The 3dπ level of PH¹⁵⁺ at R = 0.25 bohr

An electron in ℝ³ has H = −½Δ − 15/r_A − 1/r_B in atomic units, with A and B fixed 0.25 apart. In ξ = (r_A+r_B)/0.25 and η = (r_B−r_A)/0.25, 3dπ has axial angular momentum m = 1, no node in ξ and one node in η. We enclose the 3dπ eigenvalue E.

Bounds are rounded outwards (lower ones down, upper ones up). Gaps and percentages come from the printed numbers, unless stated otherwise.

At R = 0 the level is the 3d state of charge 16, at −128/9. 2pπ and 3dπ never cross, so at large R they end at −225/8 (n = 2 on A) and −25/2 (n = 3 on A), 3dπ with parabolic numbers n₁ = 0, n₂ = 1. The united-atom series −128/9 − (256/189)R² estimates −14.307, without proof.

With E = −32p², 2r_Ar_B(H−E) splits into
X = −∂(ξ²−1)∂ + 1/(ξ²−1) + p²(ξ²−1) − 4ξ on ξ > 1 and Y = −∂(1−η²)∂ + 1/(1−η²) + p²(1−η²) − 3.5η on |η| < 1.
Let α be X's lowest eigenvalue, and β Y's second. Both grow with p, and they cancel at the p of 3dπ. So any p and λ with α ≥ λ ≥ −β prove E ≥ −32p², and the reverse inequalities prove the reverse.

For a lower bound take p = 0.67 and λ = −6.35, and put ν = 4/2p = 200/67 and x = 1.34(ξ−1). Expand in Laguerre functions, f = √x e^(−x/2) Σ cₖLₖ⁽¹⁾(x), whose squared norms go as the binomials C(k+1,1). X is the diagonal 2.68(k+1) − ν(ν−1) − 4, plus D†D with D = x d/dx + x/2 − 133/67, minus 0.67/(x+2.68). D†D is a sum of squares that link neighbouring k. The last term is −1/4 plus more squares, since f²x/(x+2.68) is the minimum of (f−d)² + xd²/2.68 over a second series d with coefficients dₖ. Dropping the squares that reach k ≥ 3 can only lower X + 6.35. It leaves a diagonal tail ≥ 6.89 and this form, exact in the proof and rounded here:
−1.146c₀² + 3.069c₁² + 12.64c₂² + (1.485c₀ + 2c₁)² + 2(0.4851c₁ + 3c₂)² + 0.25(c₀ − d₀)² + 0.5(c₁ − d₁)² + 0.75(c₂ − d₂)² + 0.1866(d₀ − d₁)² + 0.5597(d₁ − d₂)².
Gaussian elimination, here and below on the exact form, gives the pivots 0.437 (d₀), 1.17 (c₀), 1.16 (d₁), 0.433 (c₁), 1.01 (d₂), 11.8 (c₂). Each negative one counts an eigenvalue under λ, and with no negative pivot, α ≥ −6.35.

On series Σ (2l+1)uₗPₗ⁽¹⁾(η) of associated Legendre functions, Y − 6.35 has the form Σ C(l+1,2)[(2l+1)(l²+l−9.85)uₗ² + 3.5(l+2)(uₗ−uₗ₊₁)² + 0.4489(l+2)(l+3)(uₗ−uₗ₊₂)²/(2l+3)]. Dropping the squares that reach l ≥ 6 leaves a tail ≥ 32.15 and this symmetric 5×5 band matrix:
l | diagonal | to l+1 | to l+2 | pivot
1 | −11.97 | −10.5 | −1.077 | −12.0
2 | −1.402 | −42 | −3.848 | 7.81
3 | 247.4 | −105 | −8.978 | 31.5
4 | 1232 | −210 | – | 733
5 | 3544 | – | – | 3459
With one negative pivot, β ≥ 6.35 and E ≥ −32(0.67)² ≥ −14.37.

For an upper bound keep every square, but set the coefficients with k ≥ 3 or l ≥ 6 to zero, which can only raise α and β. At p = 0.665, λ = −6.4 and ν = 400/133, X + 6.4 gives
−1.228c₀² + 2.865c₁² + 12.28c₂² + (1.508c₀ + 2c₁)² + 2(0.5075c₁ + 3c₂)² + 3(−0.4925c₂)² + 0.25(c₀ − d₀)² + 0.5(c₁ − d₁)² + 0.75(c₂ − d₂)² + 0.1880(d₀ − d₁)² + 0.5639(d₁ − d₂)² + 1.128d₂²,
which is about −0.51 at (d₀, c₀, d₁, c₁, d₂, c₂) = (5, 10, −1, −4, 0, 0), so α < −6.4. Y − 6.4 gives Σ C(l+1,2)[(2l+1)(l²+l−9.9)uₗ² + 3.5(l+2)(uₗ−uₗ₊₁)² + 0.442225(l+2)(l+3)(uₗ−uₗ₊₂)²/(2l+3)]:
l | diagonal | to l+1 | to l+2 | pivot
1 | −12.14 | −10.5 | −1.061 | −12.1
2 | −2.210 | −42 | −3.791 | 6.87
3 | 245.1 | −105 | −8.845 | −0.358
4 | 1245 | −210 | – | 46724
5 | 3931 | – | – | 3965
With 2 negative pivots, β < 6.4 and E < −14.15.

Keeping N Laguerre and L Legendre terms, and tuning p, gives these bounds on E. The spreads are the distances between the two bounds on α, and on β, at the true p.
N | L | α spread | β spread | lower | upper | gap/(−E) | time
0 | 0 | – | – | −30.5 | none | – | 5 ms
2 | 3 | 0.06 | 0.5 | −15.3 | −14.1 | 8.4% | 8 ms
3 | 5 | 0.0009 | 0.0003 | −14.2679 | −14.2655 | 0.017% | 7 ms
4 | 7 | 6×10⁻⁵ | 2×10⁻⁸ | −14.26651 | −14.26639 | 0.00084% | 7 ms
5 | 7 | 7×10⁻⁶ | 2×10⁻⁸ | −14.266459 | −14.266444 | 0.00011% | 7 ms
6 | 7 | 1×10⁻⁶ | 2×10⁻⁸ | −14.2664532 | −14.2664509 | 1.6×10⁻⁵% | 8 ms
8 | 7 | 6×10⁻⁸ | 2×10⁻⁸ | −14.26645219 | −14.26645204 | 1.1×10⁻⁶% | 9 ms
The first row, with no squares, solves 4p + 2/p − 4/p² = 1.75. With long cuts but one whole group of squares omitted, the bound is −25.9 without 3.5(1−η) (82% too low), −16.2 without D†D (14% too low), −14.83 without p²(1−η²) (4.0% too low) and −14.53 without the differences of the dₖ (1.8% too low). The estimate −14.307 was 0.28% too low.

Uncertified, the eigenfunctions of X and Y for 3dπ have ⟨ξ⟩ = 3.855, ⟨ξ²⟩ = 17.46, ⟨η⟩ = −0.050 and ⟨η²⟩ = 0.380. So ⟨1/r_A⟩ = 8(3.855 − 0.050)/(17.46 − 0.380) = 1.78, ⟨1/r_B⟩ = 8(3.855 + 0.050)/(17.46 − 0.380) = 1.83. Their unrounded values give ⟨−½Δ⟩ = 14.3 and, by the virial theorem, dE/dR = −0.093.

Stretching PH¹⁵⁺ in 3dπ, cuts that reach a gap of 0.01% before rounding give:
R | p | N | L | E
0.12 | 0.32 | 4 | 5 | [−14.240, −14.238]
0.25 | 0.67 | 4 | 5 | [−14.268, −14.266]
0.4 | 1.1 | 3 | 6 | [−14.241, −14.239]
0.6 | 1.6 | 3 | 7 | [−14.080, −14.079]
1 | 2.6 | 3 | 8 | [−13.642, −13.640]
2 | 5.1 | 3 | 11 | [−13.065, −13.064]
At R = 0.25 the level is below both its limits, so neither −128/9 nor −25/2 bounds it from below.